Anharmonic zero-point energy of SCSe

In dimensionless normal coordinates q ∈ ℝ⁴, without rotational and Coriolis terms, model SCSe by H = Σωᵢ(pᵢ² + qᵢ²)/2 + V₃ + V₄ + 0.08Σqᵢ⁶, with pᵢ = −i∂ᵢ. In cm⁻¹, ω₁ = 1459 (stretch), ω₂ = 518 (stretch), ω₃ = 364 (bend) and ω₄ = 364 (bend), and

V₃ = −25q₁³ − 104q₁²q₂ + 13q₁q₂² + 30(q₁q₃² + q₁q₄²) − 13q₂³ + 35(q₂q₃² + q₂q₄²),
V₄ = 3.8q₁⁴ + 6q₁²q₂² − 15(q₁²q₃² + q₁²q₄²) + 0.4q₂⁴ − 3.6(q₂²q₃² + q₂²q₄²) + 1.8(q₃⁴ + q₄⁴) + 3.7q₃²q₄².

These are the leading terms, rounded, of a fit to B3LYP/def2-TZVPP gradients, and the sextic wall is added by hand. Bound the lowest eigenvalue E. All claims are about this model, not about experiment.

Bounds, including any figure marked "at least", are rounded outwards (lower ones down, upper ones up), and the threshold for t is rounded up. Widths and percentages come from the printed numbers.

The wall is needed. Without it, the potential along q = t(0, −1, 1, 0) is 441t² − 22t³ − 1.4t⁴, negative beyond t = 11.6, so a wave packet moved out there has arbitrarily low energy.

The harmonic ground state has energy 1352.5, plus ¾(3.8 + 0.4 + 3.6) + ¼(6 − 30 − 7.2 + 3.7) = −1.025 from V₄ and 0.6 from the wall. So E ≤ 1352.075. At second order, V₃'s mean slopes lower this by 1²/2918 + 36.5²/1036 = 1.2863, and its three-quantum states by 1.6899 (0.7870 from q₁²q₂). The result, 1349.0988, is no bound.

For polynomials Wᵢ(q), ‖(∂ᵢ + Wᵢ)ψ‖² ≥ 0 says that pᵢ² ≥ ∂ᵢWᵢ − Wᵢ². So E ≥ L if the potential plus Σωᵢ(∂ᵢWᵢ − Wᵢ²)/2 − L is a sum of squares. A semidefinite program finds W and Gram matrices of sizes 16, 8, 8 and 3, which are then made exact and checked. The slack is the distance from L to the best upper bound, 1349.071, relative to the 3.00 by which the harmonic state lies above that.

terms in Wᵢ | coefficients | L | slack | time
linear | 8 | 864.4 | 16200% | 200 ms
linear, and qᵢ², qᵢ³ | 14 | 1252.9 | 3210% | 100 ms
any quadratic (without qᵢ³) | 22 | 1113.7 | 7850% | 200 ms
cubic in qᵢ and one other mode | 42 | 1348.64 | 14% | 200 ms
any cubic | 48 | 1348.68 | 13% | 200 ms

Ritz's method gives E ≤ 1350.80 with up to 2 quanta (15 states), 1349.077 with up to 4 quanta (70 states), 1349.072 with up to 6 quanta (210 states) and 1349.071 with up to 14 quanta (3060 states).

The last certificate's largest terms are

W₁ ≈ 0.9977q₁ − 0.0614q₁q₂ − 0.017q₁² + 0.0147q₃² + 0.0147q₄²
W₂ ≈ 0.9998q₂ − 0.0727 + 0.0284q₃² + 0.0284q₄² − 0.0275q₁²
W₃ ≈ 0.9983q₃ + 0.0552q₂q₃ + 0.0243q₁q₃ − 0.0196q₁²q₃ + 0.0045q₃³
W₄ ≈ 0.9983q₄ + 0.0552q₂q₄ + 0.0243q₁q₄ − 0.0196q₁²q₄ + 0.0045q₄³

To first order, −104q₁²q₂ calls for 2·(−104)/3436 = −0.061 as the coefficient of q₁q₂ in W₁; the optimum has −0.061. The dual program is a relaxation: it minimizes the energy over moments of q that obey just these inequalities. The next table gives the fall in L when one Wᵢ alone is kept linear, and uncertified moments for linear W / cubic W / the best Ritz state.

mode | loss | ⟨q⟩ | ⟨q²⟩ | ⟨q⁴⟩
1 (1459) | 180 | −0.058 / 0.001 / 0.0005 | 0.896 / 0.505 / 0.505 | 43.70 / 0.75 / 0.76
2 (518) | 14 | 0.062 / 0.071 / 0.071 | 0.728 / 0.510 / 0.510 | 15.18 / 0.77 / 0.78
3 (364) | 0.68 | 0 | 0.767 / 0.501 / 0.501 | 33.29 / 0.76 / 0.75
4 (364) | 0.68 | 0 | 0.767 / 0.501 / 0.501 | 33.29 / 0.76 / 0.75

Of the first row's slack, the second row (one-mode terms) removes 80%, and the fourth (those and pairs of modes) 99.911%. For this model of SCSe, 1348.68 ≤ E ≤ 1349.071, a width of 0.029% of E. The harmonic value 1352.5 is too high by at least 3.4, and the second-order one is too high by at least 0.027. With the wall raised from 0.08, the same methods give [1349.48, 1350.29] (width 0.81) at 0.24 and [1352.0, 1354.4] (width 2.4) at 0.8.

Gaps and ratios use the printed bounds unless stated. Intermediate decimals and uncertified values are each rounded from full precision. The final lower bound is the row 'any cubic', and needs its whole certificate, not just the terms printed.